Ground state of a quantum graph with three independent loops and four Dirichlet ends

The wires are AB, AC, AD, CD, CE, DI, EF, EG, EH, FH, GI, GJ, IK, JL, JM, FO, HO, LO, LO of length 1. On each, the Hamiltonian is −d²/dx². At an end marked O, ψ = 0. At the vertices A to M, ψ is continuous and its outgoing slopes add up to zero. Bound the lowest level λ₁.

Bounds are rounded outwards (lower ones down, upper ones up), and the tabulated energies are rounded up. Gaps come from the printed bounds.

The total length is 19, and cutting AB, IK or JM would isolate a part from O, so rearrangement onto an interval with one free end gives λ₁ ≥ π²/1444 ≥ 0.00683.

The torsion function w solves −w″ = 1. Its vertex values, named after the vertices, obey Σ(own − neighbour's)/ℓ = Σℓ/2, summed over a vertex's wires, of lengths ℓ:

6A − 2B − 2C − 2D = 3
−2A + 2B = 1
−2A + 6C − 2D − 2E = 3
−2A − 2C + 6D − 2I = 3
−C + 4E − F − G − H = 2
−2E + 6F − 2H = 3
−2E + 6G − 2I − 2J = 3
−2E − 2F + 6H = 3
−2D − 2G + 6I − 2K = 3
−2G + 6J − 2L − 2M = 3
−2I + 2K = 1
−2J + 6L = 3
−2J + 2M = 1

So (A, B, C, D, E, F, G, H, I, J, K, L, M) = (298, 308, 267, 289, 184, 107, 215, 107, 272, 159, 282, 63, 169)/20.

wire | ℓ | w, with x from the first end | maximum | ∫w | ∫w²
AB | 1 | 149/10 + x − x²/2 | 77/5 at B | 457/30 | 232.1
AC | 1 | 149/10 − 21x/20 − x²/2 | 149/10 at A | 341/24 | 202.1
AD | 1 | 149/10 + x/20 − x²/2 | 14.90 at x = 1/20 | 14.758 | 217.8
CD | 1 | 267/20 + 8x/5 − x²/2 | 289/20 at D | 13.983 | 195.6
CE | 1 | 267/20 − 73x/20 − x²/2 | 267/20 at C | 11.358 | 130.4
DI | 1 | 289/20 − 7x/20 − x²/2 | 289/20 at D | 14.108 | 199.1
EF | 1 | 46/5 − 67x/20 − x²/2 | 46/5 at E | 7.358 | 55.4
EG | 1 | 46/5 + 41x/20 − x²/2 | 43/4 at G | 10.058 | 101.4
EH | 1 | 46/5 − 67x/20 − x²/2 | 46/5 at E | 7.358 | 55.4
FH | 1 | 107/20 + x/2 − x²/2 | 219/40 at x = 1/2 | 163/30 | 29.5
GI | 1 | 43/4 + 67x/20 − x²/2 | 68/5 at I | 12.258 | 150.9
GJ | 1 | 43/4 − 23x/10 − x²/2 | 43/4 at G | 283/30 | 89.6
IK | 1 | 68/5 + x − x²/2 | 141/10 at K | 209/15 | 194.2
JL | 1 | 159/20 − 43x/10 − x²/2 | 159/20 at J | 169/30 | 33.7
JM | 1 | 159/20 + x − x²/2 | 169/20 at M | 8.283 | 68.6
FO | 1 | 107/20 − 97x/20 − x²/2 | 107/20 at F | 2.758 | 10.0
HO | 1 | 107/20 − 97x/20 − x²/2 | 107/20 at H | 2.758 | 10.0
LO | 1 | 63/20 − 53x/20 − x²/2 | 63/20 at L | 1.658 | 3.6
LO | 1 | 63/20 − 53x/20 − x²/2 | 63/20 at L | 1.658 | 3.6

For a positive function, the least value of −w″/w is a lower bound (Barta), so λ₁ ≥ 1/max w ≥ 0.06493. As a trial state, w gives λ₁ ≤ ∫w/∫w² ≈ 172.23/1983.0, at most 0.08686.

A bound on λ₂ comes from the trace of the Green function. Between vertices it is the inverse R of the conductance matrix, and 120R has the lower triangle

A: 228
B: 228 348
C: 162 162 173
D: 174 174 151 197
E: 84 84 86 82 92
F: 42 42 43 41 46 68
G: 90 90 85 95 70 35 125
H: 42 42 43 41 46 38 35 68
I: 132 132 118 146 76 38 110 38 188
J: 54 54 51 57 42 21 75 21 66 117
K: 132 132 118 146 76 38 110 38 188 66 308
L: 18 18 17 19 14 7 25 7 22 39 22 53
M: 54 54 51 57 42 21 75 21 66 117 66 39 237

Setting ψ = 0 at all vertices lowers no level, and reduces Σ1/λₙ by T = Σℓ(Rᵤᵤ + Rᵤᵥ + Rᵥᵥ)/3 = (804 + 563 + 599 + 521 + 351 + 531 + 206 + 287 + 206 + 174 + 423 + 317 + 684 + 209 + 471 + 68 + 68 + 53 + 53)/360 = 183/10. It leaves the lowest levels π² and π². So 1/λ₁ ≤ T + 1/π², or λ₁ ≥ 0.05434, and 1/λ₂ ≤ T + 2/π² − 1/0.08686, or λ₂ ≥ 0.143.

With more digits, the energy of w is 172.233/1983.02 ≈ 0.086854, and its variance is 19/1983.02 − 0.086854² ≈ 0.0020377. Temple's bound is 0.086854 − 0.0020377/(0.143 − 0.086854), so λ₁ ≥ 0.05056, no better than Barta's 0.06493. Each further step solves −v″ = w and replaces w by v. The table gives its energy and variance, and Temple's bound both with λ₂ ≥ 0.143 and with λ₂ ≥ 0.465, which an exact count of levels proves.

step | upper | variance | lower, with 0.143 | with 0.465 | smaller gap/upper | time so far
1 | 0.086855 | 0.0020377 | 0.05056 | 0.08146 | 6.2% | <1 ms
2 | 0.084762 | 2.13×10⁻⁵ | 0.084396 | 0.084705 | 0.067% | 3 ms
3 | 0.0847155 | 5.58×10⁻⁷ | 0.0847059 | 0.0847140 | 0.0018% | 5 ms
4 | 0.084714163 | 1.694×10⁻⁸ | 0.084713872 | 0.084714118 | 5.3×10⁻⁵% | 7 ms